Charge transfer with four strictly correlated electrons on 6 sites of a simple cubic lattice

A finite lattice model has four electrons, at most two per site. The sites are A (0,0,0), B (1,0,0), C (0,0,1), D (1,0,1), E (0,0,2), F (1,1,2). The Coulomb pair energy 60/r is rounded to w = 60, 42, 35, 30, 27, 24 at squared distances r² = 1, 2, 3, 4, 5, 6. A pair on one site has w = 90. For 0 ≤ x ≤ 1 the mean occupations are ρ = A 0.5, B 0.5, C 1.2, D 1.4 − x, E 0.4, F x. A plan is a mixture of configurations (lists of occupied sites) with these means, and V(x) is the least mean repulsion of any plan.

The pair energies are
   A  B  C  D  E  F
A 90 60 60 42 30 24
B    90 42 60 27 27
C       90 60 60 35
D          90 42 42
E             90 42
F                90

Lower bounds. For a potential u on the sites, let c be the least of repulsion minus summed u over the 90 configurations. Averaging over a plan gives V(x) ≥ c + Σ u_i ρ_i(x), a line of slope u_F − u_D. Each u below is optimal at the stated x, and a configuration that attains c is in brackets.
1. At x = 0, u = (38, 32, 97, 91, 31, 0) has c = 354 − 317 = 37 (ACDD) and Σuρ = 291.2 − 91x, so V ≥ 328.2 − 91x.
2. At x = 1, u = (21, 0, 80, 51, 39, 8) has c = 294 − 191 = 103 (ACDE) and Σuρ = 193.5 − 43x, so V ≥ 296.5 − 43x.
3. Lines 1 and 2 cross at x ≈ 0.66, where u = (13, 10, 72, 61, 31, 0) has c = 294 − 177 = 117 (ACDE) and Σuρ = 195.7 − 61x, so V ≥ 312.7 − 61x.
4. Lines 1 and 3 cross at x ≈ 0.52, where u = (35, 32, 94, 83, 31, 0) has c = 294 − 243 = 51 (ACDE) and Σuρ = 274.9 − 83x, so V ≥ 325.9 − 83x.
5. Lines 1 and 4 cross at x ≈ 0.29, where u = (35, 32, 94, 88, 31, 0) has c = 294 − 248 = 46 (ACDE) and Σuρ = 281.9 − 88x, so V ≥ 327.9 − 88x.

Upper bounds. At both ends, and wherever the highest line changes, a plan attains it:
x = 0: 0.5 BCCD + 0.3 ADDE + 0.1 ACDD + 0.1 ACDE costs 0.5·354 + 0.3·288 + 0.1·354 + 0.1·294 = 328.2.
Lines 1 and 5, x = 0.3/3 = 0.1: 0.5 BCCD + 0.3 ADDE + 0.1 ACDE + 0.1 ACDF costs 0.5·354 + 0.3·288 + 0.1·294 + 0.1·263 = 319.1.
Lines 5 and 4, x = 2/5 = 0.4: 0.4 ACDF + 0.3 BCDE + 0.2 BCCD + 0.1 ACDE costs 0.4·263 + 0.3·291 + 0.2·354 + 0.1·294 = 292.7.
Lines 4 and 3, x = 13.2/22 = 0.6: 0.4 ACDF + 0.3 BCDE + 0.2 BCCF + 0.1 ACDE costs 0.4·263 + 0.3·291 + 0.2·271 + 0.1·294 = 276.1.
Lines 3 and 2, x = 16.2/18 = 0.9: 0.5 BCCF + 0.3 ADEF + 0.1 ACDE + 0.1 ACDF costs 0.5·271 + 0.3·222 + 0.1·294 + 0.1·263 = 257.8.
x = 1: 0.5 BCCF + 0.3 ADEF + 0.1 ACDF + 0.1 ACEF costs 0.5·271 + 0.3·222 + 0.1·263 + 0.1·251 = 253.5.
Mixing neighbouring plans attains it in between, so V is exact throughout. Its greatest sag below its end-to-end chord is 7.28, and relative to that the largest gap was 59% with 2 lines, 25% with 3 and 7.7% with 4.

At a kink two potentials are optimal, so their difference stops a combination of counts n from fluctuating:
x | slope | in every optimal plan
0.1 | −91 → −88 | n(BEF) = 1
0.4 | −88 → −83 | n(D) = 1
0.6 | −83 → −61 | n(EF) = 1
0.9 | −61 → −43 | n(BD) = 1
For any bias b between −83 and −61, V(x) − bx is least at x = 0.6.